Where are the electrons of Th¹⁴⁺?

The thorium ion Th¹⁴⁺ has 76 electrons and a fixed nucleus, with H = Σᵢ(−½∇ᵢ² − 90/rᵢ) + W (continuum, nonrelativistic, atomic units), where W sums 1/rᵢⱼ over 2850 pairs. Let n count the electrons within R of the nucleus. Bound ⟨n⟩ in an exact ground state, of energy E, for R = 0.022, 0.076, 0.2, 0.59 and 1.3 bohr.

Bounds are rounded outwards (lower ones down, upper ones up). The gap and percentages come from the printed numbers.

The Hartree–Fock determinant [Xe] 4f¹⁴ 5d⁸ ³F gives E ≤ −24305. So for any number t, a lower bound L on H + tn gives, in the ground state, t⟨n⟩ ≥ L − E ≥ L + 24305. Smearing the 76 electrons to Gaussians of width s lowers their repulsion, and their difference from a screening charge (charges q shaped like exp(−r²/a²)) has a positive Coulomb energy. Dropping that square gives Onsager's inequality W ≥ Σᵢu(rᵢ) − D, with u(r) = maxₛ[Σq erf(r/√(a² + s²))/r − 1/(√(2π)s)] and D = ΣΣqq′/√(π(a² + a′²)). That leaves independent electrons, whose lowest levels we add up. At t = 0, (q, a) = (3.6, 0.023), (13.4, 0.081), (32.7, 0.24), (26.2, 0.62) gives D ≤ 8736.88 (the unrounded sum of self-energies near 225, 884, 1777, 442 and cross terms near 646, 551, 172, 1952, 634, 1454). At a few radii, with one term for each Gaussian and the smeared electron's self-energy last, adding the terms as rounded:

r | best s | u(r) | screened charge 90 − ru
0.01 | 0.012 | 149 + 184 + 153 + 48 − 33 = 501 | 85.0
0.03 | 0.017 | 103 + 175 + 153 + 48 − 23 = 456 | 76.3
0.1 | 0.036 | 36.0 + 119.2 + 143.9 + 47.2 − 11.1 = 335.2 | 56.5
0.3 | 0.084 | 12.0 + 44.7 + 98.6 + 43.9 − 4.7 = 194.5 | 31.7
1 | 0.32 | 3.60 + 13.40 + 32.69 + 25.08 − 1.25 = 73.52 | 16.5

Lower bounds on the filled levels of −½∇² − 90/r + u are 1s² −3564.52, 2s² −627.60, 2p⁶ −608.69, 3s² −165.36, 3p⁶ −155.81, 3d¹⁰ −137.56, 4s² −48.74, 4p⁶ −44.28, 4d¹⁰ −35.84, 4f¹⁴ −24.12, 5s² −17.36, 5p⁶ −15.57, 5d⁸ −12.37, so E ≥ −15963.90 − 8736.88 ≥ −24701. That gap, 396 or 1.6% of the upper bound's size, gets divided by t, so t can't be small, while a large t distorts the atom.

The term tn is a barrier of radius R for t > 0, which bounds the count from below, and a well for t < 0, which bounds it from above. The screening is refitted each time. The table has the best t tried from a round series, and, if that gives information, a smaller and a larger one.

R | t | L | count
0.022 | 1000 | −22841 | ≥ 1.4
0.022 | 2000 | −21217 | ≥ 1.5
0.022 | 5000 | −18203 | ≥ 1.2
0.022 | −700 | −26148 | ≤ 2.7
0.022 | −1500 | −27971 | ≤ 2.5
0.022 | −3000 | −32055 | ≤ 2.6
0.076 | 150 | −23257 | ≥ 6.9
0.076 | 300 | −21941 | ≥ 7.8
0.076 | 700 | −19211 | ≥ 7.2
0.076 | −150 | −26285 | ≤ 13.2
0.076 | −300 | −28032 | ≤ 12.5
0.076 | −700 | −33637 | ≤ 13.4
0.2 | 70 | −22835 | ≥ 21.0
0.2 | 150 | −20983 | ≥ 22.1
0.2 | 300 | −18644 | ≥ 18.8
0.2 | −50 | −26169 | ≤ 37.3
0.2 | −100 | −27792 | ≤ 34.9
0.2 | −200 | −31545 | ≤ 36.2
0.59 | 20 | −23526 | ≥ 38.9
0.59 | 50 | −22032 | ≥ 45.4
0.59 | 100 | −20273 | ≥ 40.3
0.59 | −30 | −26617 | ≤ 77.1 (no information)
0.59 | −70 | −29451 | ≤ 73.6
0.59 | −150 | −35426 | ≤ 74.2
1.3 | 20 | −23320 | ≥ 49.2
1.3 | 50 | −21621 | ≥ 53.6
1.3 | 100 | −19525 | ≥ 47.8
1.3 | −700 | −77890 | ≤ 76.6 (no information)

For the barrier of height 150 and radius 0.2, (q, a) = (2.7, 0.02), (9.4, 0.066), (36.8, 0.28), (26.7, 0.69) gives D ≤ 7208.02 and, per electron, the lower bounds 1s² −3476.44, 2s² −530.08, 2p⁶ −513.53, 3s² −115.79, 3p⁶ −101.47, 3d¹⁰ −72.08, 4s² −39.92, 4p⁶ −34.99, 4f¹⁴ −26.52, 4d¹⁰ −25.69, 5s² −15.73, 5p⁶ −13.92, 5d⁸ −10.80, so H + tn ≥ −13774.76 − 7208.02 ≥ −20983. Hence ⟨n⟩ ≥ (−20983 + 24305)/150 ≥ 22.1. Keeping the screening of t = 0 would give only 20.4.

For the well of depth 100 and radius 0.2, (q, a) = (3.4, 0.022), (12.5, 0.08), (34.5, 0.19), (25.3, 0.59) gives D ≤ 9903.93 and, per electron, the lower bounds 1s² −3627.58, 2s² −693.44, 2p⁶ −673.89, 3s² −217.38, 3p⁶ −211.30, 3d¹⁰ −199.28, 4s² −50.37, 4p⁶ −45.53, 4f¹⁴ −37.60, 4d¹⁰ −37.17, 5s² −17.76, 5p⁶ −15.94, 5d⁸ −12.94, so H + tn ≥ −17887.44 − 9903.93 ≥ −27792. Hence ⟨n⟩ ≤ (−27792 + 24305)/(−100) ≤ 34.9. Keeping the screening of t = 0 would give only 36.1.

Taking the best rows, and that the count lies between 0 and 76:

R | subshells with ⟨r⟩ < R | determinant's count | certified count | enclosed charge 90 − ⟨n⟩
0.022 | 1s | 2.0 | 1.5 to 2.5 | 87.5 to 88.5
0.076 | 1s 2s 2p | 10.0 | 7.8 to 12.5 | 77.5 to 82.2
0.2 | 1s 2s 2p 3s 3p 3d | 27.8 | 22.1 to 34.9 | 55.1 to 67.9
0.59 | 1s 2s 2p 3s 3p 3d 4s 4p 4d 4f | 60.2 | 45.4 to 73.6 | 16.4 to 44.6
1.3 | 1s 2s 2p 3s 3p 3d 4s 4p 4d 4f 5s 5p 5d | 75.1 | 53.6 to 76.0 | 14.0 to 36.4

The intervals span 50%, 47%, 46%, 47% and 30% of the determinant's counts. On average at most 22.4 electrons lie beyond 1.3 bohr.